Order of two Bloch levels at X in an orthorhombic lattice with space group Pmm2

A particle in the infinite continuum has H = −∇² + V, with

V = 0.8 C₁ − 0.4 C₂ − 0.6 C₃ + 0.5 C₄
C₁ = cos x
C₂ = sin z
C₃ = cos x cos y
C₄ = cos x cos z

The coordinates are the phases bᵢ·r of the cell's reciprocal basis, so ∇² = ∂x² + 1.5∂y² + 2∂z², with energies in units of ħ²b₁²/2m. Reciprocal vectors G = (h, j, l) have integer entries, and |G|² = h² + 1.5j² + 2l².

At Bloch vector k = (1/2, 0, 0), sector A is even under (x, y, z) → (−x, y, z) and (−x, −y, z). Sector B is odd under (−x, y, z) and (−x, −y, z). Bound their lowest levels, E_A and E_B, and Δ = E_B − E_A.

Bounds are rounded outwards (lower ones down, upper ones up). Percentages, and bounds on Δ for this V, come from the printed numbers.

Term by term V ≥ −(0.8×1 + 0.4×1 + 0.6×1 + 0.5×1) = −2.3, and subdividing the cell proves V ≥ v = −2.05.

Sector A has symmetrized waves of kinetic energy 0.25, 1.75, 2.25, …, of which eleven are needed.

function | kinetic energy t | mean square
f₁ = cos(x/2) | 0.25 | 1/2
f₂ = cos(x/2) cos y | 1.75 | 1/4
f₃ = cos(3x/2) | 2.25 | 1/2
f₄ = cos(x/2) cos z | 2.25 | 1/4
f₅ = cos(x/2) sin z | 2.25 | 1/4
f₆ = cos(3x/2) cos y | 3.75 | 1/4
f₇ = cos(3x/2) cos z | 4.25 | 1/4
f₈ = cos(3x/2) sin z | 4.25 | 1/4
f₉ = cos(5x/2) | 6.25 | 1/2
f₁₀ = cos(5x/2) cos y | 7.75 | 1/4
f₁₁ = cos(5x/2) cos z | 8.25 | 1/4

C₁f₁ = (1/2) f₁ + (1/2) f₃
C₂f₁ = f₅
C₃f₁ = (1/2) f₂ + (1/2) f₆
C₄f₁ = (1/2) f₄ + (1/2) f₇
Vf₁ = 0.4 f₁ − 0.3 f₂ + 0.4 f₃ + 0.25 f₄ − 0.4 f₅ − 0.3 f₆ + 0.25 f₇
C₁f₃ = (1/2) f₁ + (1/2) f₉
C₂f₃ = f₈
C₃f₃ = (1/2) f₂ + (1/2) f₁₀
C₄f₃ = (1/2) f₄ + (1/2) f₁₁
Vf₃ = 0.4 f₁ − 0.3 f₂ + 0.25 f₄ − 0.4 f₈ + 0.4 f₉ − 0.3 f₁₀ + 0.25 f₁₁

So f₁ has energy θ = 0.25 + 0.4 = 0.65, and squared couplings (after normalization) w₂ = 0.3²/2 = 0.045, w₃ = 0.4² = 0.16, w₄ = 0.25²/2 = 0.03125, w₅ = 0.4²/2 = 0.08, w₆ = 0.3²/2 = 0.045 and w₇ = 0.25²/2 = 0.03125. Orthogonal to f₁ and f₃, H ≥ t + v ≥ 1.75 − 2.05 = −0.3. So E = −0.37 is a lower bound if the Schur complement of H − E on f₁ and f₃ is nonnegative. Each other function lowers that by at most the product of its couplings over t + v − E, which leaves 1/2 × [[a, b], [b, c]], with
a = 1.02 − 0.045/0.07 − 0.11125/0.57 − 0.045/2.07 − 0.03125/2.57 ≥ 0.148
c = 2.62 − 0.045/0.07 − 0.03125/0.57 − 0.08/2.57 − 0.16/4.57 − 0.045/6.07 − 0.03125/6.57 ≥ 1.844
|b| = |0.4 − 0.045/0.07 − 0.03125/0.57| ≤ 0.298
As a > 0 and ac ≥ b², E_A ≥ −0.37. From above, f₁ + u f₃ has energy (0.65 + 0.8 u + 2.25 u²)/(1 + u²), and u = −0.24 gives E_A ≤ 0.56.

Sector B starts at t = 0.25, 1.75, 2.25, …, of which eleven are needed.

function | t | mean square
g₁ = sin(x/2) | 0.25 | 1/2
g₂ = sin(x/2) cos y | 1.75 | 1/4
g₃ = sin(3x/2) | 2.25 | 1/2
g₄ = sin(x/2) sin z | 2.25 | 1/4
g₅ = sin(x/2) cos z | 2.25 | 1/4
g₆ = sin(3x/2) cos y | 3.75 | 1/4
g₇ = sin(3x/2) sin z | 4.25 | 1/4
g₈ = sin(3x/2) cos z | 4.25 | 1/4
g₉ = sin(5x/2) | 6.25 | 1/2
g₁₀ = sin(5x/2) cos y | 7.75 | 1/4
g₁₁ = sin(5x/2) cos z | 8.25 | 1/4

C₁g₁ = −(1/2) g₁ + (1/2) g₃
C₂g₁ = g₄
C₃g₁ = −(1/2) g₂ + (1/2) g₆
C₄g₁ = −(1/2) g₅ + (1/2) g₈
Vg₁ = −0.4 g₁ + 0.3 g₂ + 0.4 g₃ − 0.4 g₄ − 0.25 g₅ − 0.3 g₆ + 0.25 g₈
C₁g₃ = (1/2) g₁ + (1/2) g₉
C₂g₃ = g₇
C₃g₃ = (1/2) g₂ + (1/2) g₁₀
C₄g₃ = (1/2) g₅ + (1/2) g₁₁
Vg₃ = 0.4 g₁ − 0.3 g₂ + 0.25 g₅ − 0.4 g₇ + 0.4 g₉ − 0.3 g₁₀ + 0.25 g₁₁

Here θ = 0.25 − 0.4 = −0.15, and w₂ = 0.3²/2 = 0.045, w₃ = 0.4² = 0.16, w₄ = 0.4²/2 = 0.08, w₅ = 0.25²/2 = 0.03125, w₆ = 0.3²/2 = 0.045 and w₈ = 0.25²/2 = 0.03125. Keeping g₁ and g₃, with E = −0.602 below 1.75 − 2.05:
a = 0.452 − 0.045/0.302 − 0.11125/0.802 − 0.045/2.302 − 0.03125/2.802 ≥ 0.1335
c = 2.852 − 0.045/0.302 − 0.03125/0.802 − 0.08/2.802 − 0.16/4.802 − 0.045/6.302 − 0.03125/6.802 ≥ 2.5904
|b| = |0.4 + 0.045/0.302 + 0.03125/0.802| ≤ 0.588
As a > 0 and ac ≥ b², E_B ≥ −0.602. From above, g₁ + u g₃ has energy (−0.15 + 0.8 u + 2.25 u²)/(1 + u²), and u = −0.16 gives E_B ≤ −0.214.

So far −1.162 ≤ Δ ≤ 0.156, which leaves the order open. Now let P project on a sector's n functions of least kinetic energy, listed above or not. Ritz's upper bound ignores the rest. Schur's lower bound keeps the couplings to them, but lowers V to −2.05 among them. Aronszajn's lowers W = V + 2.05 ≥ 0 to WP(PWP)⁻¹PW, and also bounds the second level, which Temple's inequality needs.

sector | n | Ritz (upper) | Schur | Aronszajn | Temple | (upper − best lower)/splitting | time
A | 1 | 0.65 | −0.39 | −0.35 | no bound | 123% | 5 ms
A | 5 | 0.497 | 0.447 | 0.450 | 0.410 | 5.8% | 4 ms
A | 12 | 0.4772 | 0.4724 | 0.4727 | 0.4624 | 0.55% | 5 ms
A | 30 | 0.474043 | 0.474008 | 0.474009 | 0.473778 | 0.0042% | 7 ms
A | 70 | 0.47401398 | 0.47401392 | 0.47401392 | 0.47401326 | 7.4×10⁻⁶% | 14 ms
B | 1 | −0.15 | −0.64 | −0.57 | no bound | 51% | 4 ms
B | 5 | −0.306 | −0.369 | −0.362 | −0.408 | 6.9% | 4 ms
B | 12 | −0.3390 | −0.3429 | −0.3427 | −0.3521 | 0.45% | 5 ms
B | 30 | −0.341872 | −0.341911 | −0.341910 | −0.342148 | 0.0047% | 7 ms
B | 70 | −0.34190511 | −0.34190517 | −0.34190517 | −0.34190574 | 7.4×10⁻⁶% | 13 ms

Hence −0.81591915 ≤ Δ ≤ −0.81591903, and B is lower. Among all the levels at this k (uncertified), E_A is band 2 and E_B is band 1.

First-order perturbation theory gives Δ = −0.8. Second order gives 0.65 − 0.045/1.5 − 0.27125/2 − 0.045/3.5 − 0.03125/4 ≈ 0.4637 for A, which is provably too low, by about 1.3% of |Δ|. For B it gives −0.15 − 0.045/1.5 − 0.27125/2 − 0.045/3.5 − 0.03125/4 ≈ −0.3363, which is provably too high, by about 0.69% of |Δ|.

By Hellmann–Feynman, ⟨C⟩ is a level's slope in that term's amplitude. The means in the converged states are uncertified, and the last column is proved.

term | mean in f₁ | in state A | in g₁ | in state B | Δ without the term
C₁ | 1/2 | 0.27 | −1/2 | −0.67 | [−0.000001, 0.000001]
C₂ | 0 | 0.19 | 0 | 0.19 | [−0.817, −0.816]
C₃ | 0 | 0.09 | 0 | 0.19 | [−0.785, −0.784]
C₄ | 0 | −0.06 | 0 | −0.12 | [−0.801, −0.800]